Weighted clusters for the transverse-field Ising ferromagnet on a bond-depleted triangular lattice, J = (−0.6, −1, −1), h = 3

Spins 1/2 with Pauli matrices X, Y, Z sit on an infinite triangular lattice with 1/9 of its bonds removed. Its 2D cell has three sites (A1, A2, B), and A1(1,0) is A1 shifted by (1,0) cells. Each cell's eight bonds form three symmetry classes:
class 1, J₁ = −0.6: A1–A1(1,0), A2–A2(1,0) (making chains)
class 2, J₂ = −1: A1–B, A1–B(1,0), A2–B, A2–B(−1,0) (making one-dimensional strands)
class 3, J₃ = −1: A1–A2(0,1), A1–A2(1,1) (making chains)
H = Σ J ZᵢZⱼ − h Σ Xᵢ counts each bond once, with h = 3. Bound the ground-state energy per site, e.

Bounds are rounded outwards (lower ones down, upper ones up), and a tiny safety margin can shift even round values. Gaps and percentages come from the printed numbers.

Let z₁, z₂, z₃ be the means of ⟨ZZ⟩ over each class and x(A), x(B) those of ⟨X⟩ over each letter's sites. Then e = −0.4 z₁ − (4/3)z₂ − (2/3)z₃ − 2x(A) − x(B). A site's X term anticommutes with its half of its bonds, of norm 2.6 at an A site and 2 at a B site. Their squares add, so e ≥ −(2/3)√(3² + 2.6²) − (1/3)√(3² + 2²) ≥ −3.8485.

Any state bounds e from above. These repeat a unit along the given cell vectors, perhaps with commuting or disjoint gates on top, so that interval arithmetic can evaluate them on the infinite lattice.
optimized unit | repeated by | e ≤
three unentangled spins | (1,0) (0,1) | −3.3447
three spins with 8 commuting gates exp(−iθSᶻSᶻ), one a bond, in local axes | (1,0) (0,1) | −3.3681
one 15-site cluster | (4,−1) (1,1) | −3.3620
one 15-site cluster joined by three 4-site and one 3-site gate | (4,−1) (1,1) | −3.3695

For Anderson's cluster bound, spread one cell's total couplings, −1.2 for z₁, −4 for z₂, −2 for z₃, −6 for x(A) and −3 for x(B), over the matching terms in a cluster, to make an operator W. Averaged over its symmetry copies, ⟨W⟩ = 3e in the ground state, so e ≥ λ/3 for its lowest eigenvalue λ. The weights can be tuned, and other terms added with weights that cancel over equivalent places, since neither changes that average. These are four of 34 clusters tried with tuned weights, each the best trade-off of bound and simplicity in its size range, except IV, picked as a weaker contrast:
I, A1 with two of its six neighbours and three further sites: A1, A2(0,1), A2(1,1), B(0,1), A1(0,1), A1(−1,1)
II, A1 with its six neighbours and one further site: A1, B, B(1,0), A2(1,0), A1(1,0), A1(−1,0), A2(0,1), A2(1,1)
III, A1 with its six neighbours and four further sites: A1, A2(0,1), A2(1,1), B(0,1), B, B(1,0), A2(1,0), A1(1,0), A1(−1,0), A2, A2(2,0)
IV, B with its four neighbours and six further sites: B, A1, A2, A1(−1,0), A2(1,0), A1(0,−1), A2(0,1), A1(1,−1), A1(−1,−1), A2(1,1), A2(−1,1)

The table has certified lower bounds on e, with the number of free weights in brackets. The gap is from a row's best bound to the best trial state's energy, relative to that energy's magnitude, 3.3695.
cluster | sites | bonds by class | equal weights | tuned weights | added pair terms | added three-site terms | gap | seconds
I | 6 | 2+4+2 | −3.5057 | −3.4662 (4) | −3.4657 (8) | −3.4655 (24) | 2.8% | 0.3
II | 8 | 3+6+4 | −3.4724 | −3.4186 (7) | −3.4161 (15) | −3.4159 (47) | 1.4% | 1
III | 11 | 5+10+4 | −3.4845 | −3.3977 (12) | −3.3912 (47) | not run | 0.64% | 7
IV | 11 | 6+4+8 | −3.4984 | −3.4101 (4) | −3.4076 (14) | −3.4072 (58) | 1.1% | 6
On III, tuned weights close 75% of the gap from −3.4845 and added pair terms 5.7%.

Number the sites of III from 1 to 11. Each row's terms share its weight evenly.
for | terms | equal weight | mean in a ground state of that W | tuned weight
z₁ | 1–8, 1–9 | −0.48 | 0.619 | −1.2
z₁ | 2–3 | −0.24 | 0.634 | −0.1
z₁ | 7–10, 7–11 | −0.48 | 0.368 | 0.1
z₂ | 1–5, 1–6 | −0.8 | 0.582 | −2
z₂ | 2–4, 3–4 | −0.8 | 0.453 | −0.3
z₂ | 5–7, 6–7 | −0.8 | 0.491 | −0.6
z₂ | 5–9, 6–8 | −0.8 | 0.516 | −0.5
z₂ | 5–10, 6–11 | −0.8 | 0.398 | −0.6
z₃ | 1–2, 1–3 | −1 | 0.698 | −1.7
z₃ | 2–9, 3–8 | −1 | 0.605 | −0.3
x(A) | 1 | −0.75 | 0.509 | −3.2
x(A) | 2, 3 | −1.5 | 0.615 | −1.3
x(A) | 7 | −0.75 | 0.757 | −0.2
x(A) | 8, 9 | −1.5 | 0.708 | −1.1
x(A) | 10, 11 | −1.5 | 0.882 | −0.2
x(B) | 4 | −1 | 0.856 | −0.2
x(B) | 5, 6 | −2 | 0.729 | −2.8
Equal weights let x(A) be 0.509 on site 1 but 0.882 on the equivalent site 10. Tuning gives these two terms the weights −3.2 and −0.10, and both means become 0.693 in a mixture of the tuned W's lowest states. With these rounded weights, interval Cholesky factorization proves W ≥ −10.1966, so e ≥ −3.3989. The table's −3.3977 comes from a separate certificate, with the weights tuned to seven decimals.

The best lower bound is the table's entry for III with added pair terms, whose certificate isn't printed. So −3.3912 ≤ e ≤ −3.3695, which is 0.0248 to 0.0465 below the unentangled state's −3.3447. Quantum Monte Carlo on 840 sites at temperature 1/10 gives an uncertified −3.3712 ± 0.0011.
uncertified mean | optimum of cluster III | best trial state | difference × coefficient in e
z₁ | 0.5475 | 0.5976 | −0.0200
z₂ | 0.5131 | 0.5576 | −0.0593
z₃ | 0.5535 | 0.6056 | −0.0347
x(A) | 0.6856 | 0.6351 | 0.1010
x(B) | 0.7478 | 0.7132 | 0.0346
The last column adds up to 0.0216, which differs from cluster III's gap of 0.0217 owing to rounding.

Retuning cluster III, without added terms, at other values of h gives these bounds, beside some of its uncertified means:
h | e ≥ | x(A) | x(B)
0 | −2.4001 | 0.00 | 0.00
1 | −2.5061 | 0.19 | 0.25
2 | −2.8286 | 0.41 | 0.49
4 | −4.2210 | 0.89 | 0.91
5 | −5.1528 | 0.95 | 0.96
7 | −7.0963 | 0.98 | 0.99
Used as a trial state at another h, the original ground state has energy e + (−(2/3)x(A) − (1/3)x(B))(h − 3), which can't be below that row's bound. Since e ≤ −3.3695, h = 4 gives (2/3)x(A) + (1/3)x(B) ≤ (−4.2210 + 3.3695)/(−1) ≤ 0.852 and h = 2 gives (2/3)x(A) + (1/3)x(B) ≥ (−2.8286 + 3.3695)/1 ≥ 0.540.